The lowest band of a two-dimensional electron in a reversing magnetic field

H = −∂²/∂x² + (−i∂/∂y − A(x))² + V(x) acts in the continuum plane. The field B = A′ is 1 for x < 0, 0 for 0 < x < 0.5, −1 for 0.5 < x < 1.5 and 1 for x > 1.5, and A(0) = 0. V is 0.5 for 0.5 < x < 1.5, and otherwise 0. Enclose E, the bottom of the spectrum.

Bounds are rounded outwards (lower ones down, upper ones up), and the least values of G and the parabolas' minima are rounded down. Gaps come from the printed numbers.

Here A = x, 0, −x + 0.5 and x − 2.5 in turn. For ψ = e^(iky)f(x), the potential for f is (A − k)² + V, with lowest level E(k). The commutator of the two velocities gives H ≥ B + V ≥ −0.5. Keeping some kinetic energy, H ≥ −0.6975∂²/∂x² + 0.55B + V, a potential with steps 0.55, 0, −0.05 and 0.55 whose spectrum starts above 0.376.

From above, take f = 8 + 2x − x² on −2 < x < 4, and 0 elsewhere.
x | ∫f² | ∫f′² | ∫Af² | ∫A²f²
−2 to 0 | 272/5 | 104/3 | −464/15 | 2816/105
0 to 0.5 | 5671/160 | 7/6 | 0 | 0
0.5 to 1.5 | 6361/80 | 1/3 | −6361/160 | 14787/560
1.5 to 4 | 2875/32 | 215/6 | −8875/384 | 27375/896
The best k is ⟨A⟩ ≈ −0.3619, with energy 0.2778 + 0.3232 − 0.1310 + 0.1534 (the last from V), so E ≤ 0.624.

At k = −0.4, for any continuous F, expanding ∫(f′ + Ff)² ≥ 0 bounds E(k) by the least of G = F′ − F² + (A + 0.4)² + V.
x | F | G | least
below −1 | 0.08 + 0.9x | 1.0536 + 0.656x + 0.19x² | 0.487
−1 to −0.75 | −0.02 + 0.8x | 0.9596 + 0.832x + 0.36x² | 0.487
−0.75 to −0.5 | −0.05 + 0.76x | 0.9175 + 0.876x + 0.4224x² | 0.498
−0.5 to −0.25 | −0.09 + 0.68x | 0.8319 + 0.9224x + 0.5376x² | 0.505
−0.25 to 0 | −0.13 + 0.52x | 0.6631 + 0.9352x + 0.7296x² | 0.474
0 to 0.25 | −0.13 + 0.36x | 0.5031 + 0.0936x − 0.1296x² | 0.503
0.25 to 0.5 | −0.12 + 0.32x | 0.4656 + 0.0768x − 0.1024x² | 0.478
0.5 to 0.75 | 0.06 − 0.04x | 1.2664 − 1.7952x + 0.9984x² | 0.481
0.75 to 1 | 0.03 | 1.3091 − 1.8x + x² | 0.499
1 to 1.25 | 0.03 | 1.3091 − 1.8x + x² | 0.509
1.25 to 1.5 | 0.18 − 0.12x | 1.1576 − 1.7568x + 0.9856x² | 0.501
1.5 to 1.75 | −0.54 + 0.36x | 4.4784 − 3.8112x + 0.8704x² | 0.474
1.75 to 2 | −0.82 + 0.52x | 4.2576 − 3.3472x + 0.7296x² | 0.481
2 to 2.25 | −0.98 + 0.6x | 4.0496 − 3.024x + 0.64x² | 0.485
2.25 to 2.5 | −0.98 + 0.6x | 4.0496 − 3.024x + 0.64x² | 0.477
2.5 to 2.75 | −0.98 + 0.6x | 4.0496 − 3.024x + 0.64x² | 0.489
2.75 to 3 | −0.76 + 0.52x | 4.3524 − 3.4096x + 0.7296x² | 0.493
above 3 | −2.2 + x | 0.57 + 0.2x | 1.170
So E(−0.4) ≥ 0.474, against an uncertified estimate of 0.559.

Outside −3.5 ≤ k ≤ 2.5, |A − k| ≥ 2.5 for 0 ≤ x ≤ 1.5. Any zero of A − k then has 2.5 magnetic lengths of uniform field on each side. Cut out with Neumann ends, that oscillator starts above 0.98|B|, and the potential is higher everywhere else, so E(k) ≥ 0.98. In between, E(k) − k² is a minimum of functions linear in k, so it's concave and lies above its chords. Fine step potentials bound E(k) at each node:
k | E(k) ≥ | parabola below E back to the last node (rounded) | its minimum
−3.5 | 0.999 | – | –
−2.6 | 0.999 | k² + 6.1000k + 10.0990 | 0.796 at −3.05
−1.7 | 0.985 | k² + 4.2844k + 5.3786 | 0.789 at −2.14
−0.8 | 0.666 | k² + 2.1456k + 1.7424 | 0.591 at −1.07
−0.5 | 0.565 | k² + 0.9633k + 0.7967 | 0.565 at −0.5
−0.4 | 0.558 | k² + 0.8300k + 0.7300 | 0.557 at −0.42
−0.3 | 0.565 | k² + 0.7700k + 0.7060 | 0.557 at −0.39
0 | 0.666 | k² + 0.6367k + 0.6660 | 0.565 at −0.3
0.5 | 0.929 | k² + 0.0260k + 0.6660 | 0.666 at 0
1.2 | 0.997 | k² − 1.6029k + 1.4804 | 0.838 at 0.80
2.5 | 0.999 | k² − 3.6985k + 3.9952 | 0.575 at 1.85
The weakest stretch, −0.5 to −0.4, gives E ≥ 0.557.

Finite elements at k = −0.398 give E ≤ 0.558613. Adding nodes where the bound is weakest, with each E(k) bounded to five places:
nodes | weakest k | lower | gap/max abs(B) | seconds
2 | −0.50 | −8.1 | 8.7 | 0.9
4 | 1.18 | −0.8 | 1.4 | 1
7 | 0.46 | 0.45 | 0.11 | 2
11 | −0.38 | 0.55831 | 3.0e-4 | 3
13 | −0.40 | 0.558549 | 6.4e-5 | 4
With 13 nodes, the parabolas stay above the unrounded upper bound outside [−0.42, −0.38], so any minimizing k lies there.

At k = −0.398, ⟨x⟩ ≈ 0.76, ⟨(A − k)²⟩ ≈ 0.200 and E″ ≈ 1.4, and the regions hold 0.2815, 0.1535, 0.2802 and 0.2848 of the state (uncertified). The band dips at least 0.441 below the bulk Landau level 1.